Stark shift of 2-methoxypropene at 40 kV/cm

Treat 2-methoxypropene (SMILES C=C(C)OC), with the dihedral C(also bonded to H and H)–C–O–C near 0°, as a rigid rotor with principal axes a, b and c, ignoring nuclear spin and any torsion or inversion (whose tunnelling can average away a component of a real dipole). Its calculated dipole (B3LYP/def2-SVPD) is 0.53 D along the a axis and 0.22 D along the b axis. With no angular momentum about the field, a state is a function of the field's direction n = (x, y, z) in the frame (a, b, c). In GHz, with its rounded rotational constants, a coupling of 0.5034 per D·kV/cm and L = −i n×∇ on the unit sphere,

H = 8.98 L_x² + 4.07 L_y² + 2.9 L_z² − 10.7x − 4.4y.

Bound its lowest eigenvalue E, and how well 40 kV/cm orients the dipole. All claims are about this model, not about experiment.

Bounds, including derived ones and any figure marked "at least", are rounded outwards (lower ones down, upper ones up), and the field term's minimum is rounded down. Gaps and percentages come from the printed bounds.

The field term alone gives E ≥ −11.5694. To use the kinetic energy, take Barta's bound E ≥ min Hψ/ψ with ψ = exp(k·n). The linear part of this local energy is (6.97k_x − 10.7)x + (11.88k_y − 4.4)y, when k_z = 0, and the rest is −8.98(n×k)_x² − 4.07(n×k)_y² − 2.9(n×k)_z². Cancelling the linear part, with k ≈ (1.54, 0.37, 0), proves E ≥ −10.83. The better choice k = (0.9, 0.25, 0) has

Hψ/ψ ≈ −4.427x − 1.43y − 0.1813x² + 1.305xy − 2.349y² − 3.858z².

Add 3.858(x² + y² + z² − 1), which is zero, and complete the squares:

3.677(x + 0.1775y − 0.602)² + 1.393(y − 0.2312)² + 5×10⁻⁵ z² − 5.2651.

Done in exact fractions, this gives E ≥ −5.266.

From above, k = (1.1, 0.3, 0) has |⟨n⟩| = coth 2|k| − 1/(2|k|) = 0.582601, with |k| = 1.14018, and energy (0.582601/1.14018)(3.485·1.1² + 5.94·0.3² − 10.7·1.1 − 4.4·0.3). Hence E ≤ −4.260.

For a convergent ladder, keep the spherical harmonics up to J, and within the rest replace the field term by its minimum, about −11.5694. That lowers H and leaves only shell J + 1 coupled; higher shells lie above 2.9(J + 2)(J + 3) − 11.5694. At J = 0 the coupled levels solve E = −10.7²/[3(−4.60 − E)] − 4.4²/[3(0.31 − E)], the rest of shell 1 lies at 1.48, and the bound is the least of all these.

J | lower | Ritz (upper) | gap/|E| | time
0 | −9.2 | 0 | 214% | 4 ms
1 | −4.61 | −3.91 | 16% | 5 ms
2 | −4.303 | −4.287 | 0.37% | 5 ms
3 | −4.29859 | −4.29845 | 0.0033% | 6 ms
4 | −4.2985689 | −4.2985683 | 1.4×10⁻⁵% | 8 ms
5 | −4.2985689 | −4.2985688 | 2.3×10⁻⁶% | 8 ms

So the exponentials miss E by 23% from below and 0.90% from above, and the ladder passes them at J = 1 and J = 2. Second-order perturbation theory, −(10.7²/6.97 + 4.4²/11.88)/3 = −6.02, is too low by at least 1.7. Harmonic libration about the field, with quanta 8.192 and 10.52, gives half their sum less 11.5694, or −2.213, too high by at least 2.0. Taken alone, the dipole along a gives [−3.9522, −3.9521] and the dipole along b gives [−0.52695, −0.52694]; their sum is too low by at least 0.18.

E is concave in the field, and its slope against the relative field is −√(10.7² + 4.4²)⟨cos⟩, for the angle between dipole and field. At 39.6 and 40.4 kV/cm it is at least −4.23085 and −4.36655, against at most −4.29856 midway. So (−4.23085 + 4.29856)/0.01 ≤ √(10.7² + 4.4²)⟨cos⟩ ≤ (−4.29856 + 4.36655)/0.01, and for 2-methoxypropene ⟨cos⟩ lies in [0.5852, 0.5877]. The last Ritz state has ⟨n⟩ = (0.57, 0.156, 0), uncertified, for a dipole along (0.925, 0.38, 0). The next eigenvalue of this H, 6.97 above E without a field, lies in [7.819027, 7.819028] by the last row's matrices, which is 12.1175 to 12.1176 above it.

Gaps and ratios use the printed bounds unless stated. Intermediate decimals and uncertified values are each rounded from full precision, but the libration estimate uses the printed ones. The comparisons with E use the table's best bounds, which are tighter than the worked exponentials'.